Lattice gas on the oblique lattice, with a hard core, V₃, V₄, V₅ and V₅′

The infinite oblique lattice consists of the integer points (x, y), with metric R² = 3x² + 2xy + 4y². Each site has an occupation n = 0 or 1, and H = Σ V nᵢnⱼ, counting each pair once, with couplings labelled by symmetry class. No two particles may form a pair of class 1 or 2.

class | R² | example | pairs per site
1 | 3 | (0,0) to (1,0) | 1
2 | 4 | (0,0) to (0,1) | 1
3 | 5 | (1,0) to (0,1) | 1
4 | 9 | (0,0) to (1,1) | 1
5 | 12 | (2,0) to (0,1), no site at its midpoint | 1
5′ | 12 | (0,0) to (2,0), a site at its midpoint | 1

Bound the least energy per site E₀ at each density θ from 0 to close packing, for (V₃, V₄, V₅, V₅′) = (12, 2, 8, 1), (4, 2, 1, 1), (10, 4, 2, 5) and (4, 3, 2, 3).

With spatial averages θ = ⟨n⟩ and P = ⟨nᵢnⱼ⟩, the energy per site is E = V₃P₃ + V₄P₄ + V₅P₅ + V₅′P₅′. An inequality that holds in every state of a small cluster can be averaged over all the cluster's symmetry images. That makes it a linear constraint on these moments in any configuration, periodic or not. Below, a, b, c, … are the values on a cluster's sites, in order, and brackets give the classes of their pairs. Coexisting domains of two structures attain the chord between their points (θ, E). Kanamori's method proves a chord to be E₀ by writing E minus the chord as a sum of nonnegative terms.

For (12, 2, 8, 1), E = 12P₃ + 2P₄ + 8P₅ + P₅′. A search of periodic cells suggests these structures, with moments (θ, P₃, P₄, P₅, P₅′):
I: the empty lattice; (0, 0, 0, 0, 0); E = 0
II: particles only where 2x + y ≡ 0 mod 5 (5-site cell); (1/5, 0, 0, 0, 0); E = 0
III: particles only where 2x + y ≡ 0 mod 4 (4-site cell); (1/4, 0, 0, 0, 1/4); E = 1/4
IV: particles only where x + 3y ≡ 0, 2 mod 6 (6-site cell); (1/3, 1/6, 1/6, 0, 1/6); E = 5/2
V: particles only where x + y ≡ 0 mod 2 (2-site cell); (1/2, 1/2, 1/2, 0, 1/2); E = 15/2

Chord I–II is exact, as E = 12P₃ + 2P₄ + 8P₅ + P₅′ ≥ 0.
On the 5-site cluster a (0,0), b (1,0), c (2,0), d (0,1), e (1,1) [ab, ad, bc, be, de excluded; bd, ce in class 3; ae in 4; cd in 5; ac in 5′], the integer N = a+b+c+d+e has ⟨N⟩ = 5θ and ⟨N²⟩ = 5θ + 4P₃ + 2P₄ + 2P₅ + 2P₅′, so (N−1)(N−2) ≥ 0 gives L₁ = 1 − 5θ + 2P₃ + P₄ + P₅ + P₅′ ≥ 0.
Chord II–III is exact, as E − (5θ − 1) = L₁ + 10P₃ + P₄ + 7P₅ ≥ 0.
On the parallelogram a (0,0), b (1,0), c (0,1), d (1,1) [ab, ac, bd, cd excluded; bc in 3; ad in 4], N = a+b+c+d has ⟨N⟩ = 4θ and ⟨N²⟩ = 4θ + 2P₃ + 2P₄, so (N−1)(N−2) ≥ 0 gives L₂ = 1 − 4θ + P₃ + P₄ ≥ 0.
On the parallelogram a (0,0), b (1,0), c (−1,1), d (0,1) [ab, ad, cd excluded; ac, bd in 3; bc in 5], N = a+b+c+d has ⟨N⟩ = 4θ and ⟨N²⟩ = 4θ + 4P₃ + 2P₅, so (N−1)(N−2) ≥ 0 gives L₃ = 1 − 4θ + 2P₃ + P₅ ≥ 0.
Chord III–IV is exact, as E − (27θ − 13/2) = L₁ + L₂ + (9/2)L₃ + (5/2)P₅ ≥ 0.
On a (0,0), b (1,0), c (2,0), d (0,1) [ab, ad, bc excluded; bd in 3; cd in 5; ac in 5′], N = a+b+c+d has ⟨N⟩ = 4θ and ⟨N²⟩ = 4θ + 2P₃ + 2P₅ + 2P₅′, so (N−1)(N−2) ≥ 0 gives L₄ = 1 − 4θ + P₃ + P₅ + P₅′ ≥ 0.
Chord IV–V is exact, as E − (30θ − 15/2) = 2L₂ + (9/2)L₃ + L₄ + (5/2)P₅ ≥ 0.
On (0,0), (1,0) [excluded], L₅ = ⟨(1−a)(1−b)⟩ = 1 − 2θ ≥ 0.
Also 1/2 − θ = (1/2)L₅, so V is close-packed.

So at chemical potential μ the ground state has θ = 1/5 for 0 < μ < 5, θ = 1/4 for 5 < μ < 27 and θ = 1/3 for 27 < μ < 30. A linear program at fixed θ also bounds E₀, starting from the range that the one-site moment leaves each term alone (Fréchet's inequalities). The table gives its bound at the θ of II, III, IV and V as larger clusters are admitted, and the worst gap there, relative to |E| = 15/2 of V.

θ | 1/5 | 1/4 | 1/3 | 1/2 | gap
each term alone (Fréchet) | 0 | 0 | 0 | 0 | 100%
plus L on ≤ 2 sites | 0 | 0 | 0 | 0 | 100%
plus L on ≤ 4 sites | 0 | 0 | 5/2 | 15/2 | 3.3%
plus L on ≤ 5 sites | 0 | 1/4 | 5/2 | 15/2 | 0

For (4, 2, 1, 1), E = 4P₃ + 2P₄ + P₅ + P₅′. The candidates are:
I: θ = 0, E = 0
II: θ = 1/5, E = 0
III: θ = 1/4, E = 1/4
VI: particles only where x − y ≡ 0 mod 3 (3-site cell); (1/3, 0, 1/3, 1/3, 0); E = 1
V: θ = 1/2, E = 7/2

Chord I–II is exact, as E = 4P₃ + 2P₄ + P₅ + P₅′ ≥ 0.
Chord II–III is exact, as E − (5θ − 1) = L₁ + 2P₃ + P₄ ≥ 0.
Chord III–VI is exact, as E − (9θ − 2) = L₁ + L₂ + P₃ ≥ 0.
On (0,0), (1,0), (2,0) [ab, bc excluded; ac in 5′], (a+b+c−1)(a+b+c−2) ≥ 0 gives L₆ = 1 − 3θ + P₅′ ≥ 0.
Chord VI–V is exact, as E − (15θ − 4) = 2L₂ + L₃ + L₆ ≥ 0.
So θ = 1/5 for 0 < μ < 5, θ = 1/4 for 5 < μ < 9 and θ = 1/3 for 9 < μ < 15. At θ = 1/2 the linear program's bound, with Fréchet's inequalities always kept, drops from 7/2 to 2 without L₂. No other single L matters there.

For (10, 4, 2, 5), E = 10P₃ + 4P₄ + 2P₅ + 5P₅′. The candidates are:
I: θ = 0, E = 0
II: θ = 1/5, E = 0
VII: particles only where x + 2y ≡ 0 mod 4 (4-site cell); (1/4, 0, 0, 1/4, 0); E = 1/2
VI: θ = 1/3, E = 2
V: θ = 1/2, E = 19/2

Chord I–II is exact, as E = 10P₃ + 4P₄ + 2P₅ + 5P₅′ ≥ 0.
Chord II–VII is exact, as E − (10θ − 2) = 2L₁ + 6P₃ + 2P₄ + 3P₅′ ≥ 0.
Chord VII–VI is exact, as E − (18θ − 4) = 2L₁ + 2L₂ + 4P₃ + 3P₅′ ≥ 0.
On (1,0), (2,0), (0,1) [ab excluded; ac in 3; bc in 5], (a+b−c)(a+b−c−1) ≥ 0 gives L₇ = θ − P₃ − P₅ ≥ 0.
Chord VI–V is exact, as E − (45θ − 13) = 4L₂ + 4L₃ + 5L₆ + 2L₇ ≥ 0.
So θ = 1/5 for 0 < μ < 10, θ = 1/4 for 10 < μ < 18 and θ = 1/3 for 18 < μ < 45. At θ = 1/2 the linear program's bound drops from 19/2 to 15/2 without L₂. No other single L matters there.

For (4, 3, 2, 3), E = 4P₃ + 3P₄ + 2P₅ + 3P₅′. The candidates are:
I: θ = 0, E = 0
II: θ = 1/5, E = 0
VIII: particles only where x + y ≡ 0 mod 3 (3-site cell); (1/3, 1/3, 0, 0, 0); E = 4/3
V: θ = 1/2, E = 5

Chord I–II is exact, as E = 4P₃ + 3P₄ + 2P₅ + 3P₅′ ≥ 0.
Chord II–VIII is exact, as E − (10θ − 2) = 2L₁ + P₄ + P₅′ ≥ 0.
Chord VIII–V is exact, as E − (22θ − 6) = 3L₂ + L₄ + 2L₆ + P₅ ≥ 0.
So θ = 1/5 for 0 < μ < 10 and θ = 1/3 for 10 < μ < 22. At θ = 1/2 the linear program's bound drops from 5 to 7/2 without L₂. No other single L matters there.

The searches whose results were kept took 0.4 s.